Delsarte–Yudin bounds for 23 particles on the sphere S⁷ with the Hertzian repulsion max(0, 1 − r/1.7)^(5/2)

N = 23 classical particles lie on the unit sphere in ℝ⁸, and r is the chord between two. The energy E sums max(0, 1 − r/1.7)^(5/2) over all 253 pairs, and E₀ is its minimum. Particles may coincide.

Bounds are rounded outwards (lower ones down, upper ones up). Gaps and the slack on the trial come from the printed bounds.

Write max(0, 1 − r/1.7)^(5/2) as f(t), with t = x·y = 1 − r²/2. The zonal polynomials of S⁷ are P₁ = t, P₂ = (8t² − 1)/7, P₃ = (10t³ − 3t)/7, P₄ = (40t⁴ − 20t² + 1)/21, P₅ = (56t⁵ − 40t³ + 5t)/21, … By the addition theorem, each structure factor S_k = 1 + (2/23) Σ_pairs P_k(t) is a sum of squares. For h = Σ c_k P_k,
E = 264.5 c₀ − 11.5 h(1) + Σ_pairs (f − h) + 11.5 Σ_(k≥1) c_k S_k,
so E₀ ≥ 264.5 c₀ − 11.5 h(1) if h ≤ f and c₁, c₂, … ≥ 0. Numerically f = 0.0341 + 0.122 P₁ + 0.179 P₂ + 0.143 P₃ + 0.0822 P₄ + 0.0595 P₅ + 0.0476 P₆ + 0.0327 P₇ + 0.0285 P₈ + … No coefficient with 1 ≤ k ≤ 20 is below −10⁻⁵.

Linear programs find h, and interval arithmetic proves h ≤ f. The dual optimum (uncertified) gives a particle w partners at each contact point t, and its first negative S_k shows the least degree worth trying next.
degree | t (w) with w ≥ 0.01 | f(t) | lower bound | next S_k ≤ −0.002 (k ≤ 14) | seconds
1 | −0.045 (22) | 0.009 | 2.18 | S₂ = −2.1 | 0.03
2 | −1 (1.8), 0.042 (20.2) | 0, 0.015 | 3.441 | S₃ = −1.2 | 0.05
3 | −0.604 (4.6), 0.104 (17.4) | 0, 0.021 | 4.149 | – | 0.04

The best of 300 descents has, numerically, 2 kinds of site (12 + 11). Its pairs lie at t = −0.802 (×11), −0.746 (×12), −0.508 (×12), −0.297 (×11), 0 (×132), 0.016 (×6), 0.121 (×11), 0.147 (×11), 0.238 (×12), 0.254 (×24), 0.331 (×11), where f = 0, 0, 0, 0.0006296, 0.01159, 0.01275, 0.02270, 0.02582, 0.03928, 0.04202, 0.05780 (at the unrounded t). Its S_k start 0, 0.0087, 0, 1.8, 1.1, 0.77, 1.0, 1.0. Its verified energy gives 4.149 ≤ E₀ ≤ 4.263. Relative to the upper bound, the gap is 49% at degree 1, 19% at 2 and 2.7% at 3.

A short certificate is exactly
h = 0.03009 + 0.1027 P₁ + 0.1304 P₂ + 0.0682 P₃,
with h ≤ f proved on 20 subintervals. It has h(1) = 0.33139 against f(1) = 1, so E₀ ≥ 4.147. Its slack on the trial is 0.116. From unrounded values, S₂ supplies 11.4% of that. The table shares out the rest, assigning the trial's pairs to the nearest local minimum of f − h.
t | P₁, P₂, P₃ | f | h | pairs | share of slack
−0.603 | −0.603, 0.273, −0.055 | 0 | −0.00002 | 46 | 32.5%
0.103 | 0.103, −0.131, −0.043 | 0.02072 | 0.02072 | 207 | 56.1%

The same h gives E₀ ≥ 0.015045N² − 0.165695N for every N.
N | lower | upper
21 | 3.155 | 3.260
22 | 3.636 | 3.755
23 | 4.147 | 4.263
24 | 4.6892 | 4.7813
25 | 5.2607 | 5.3589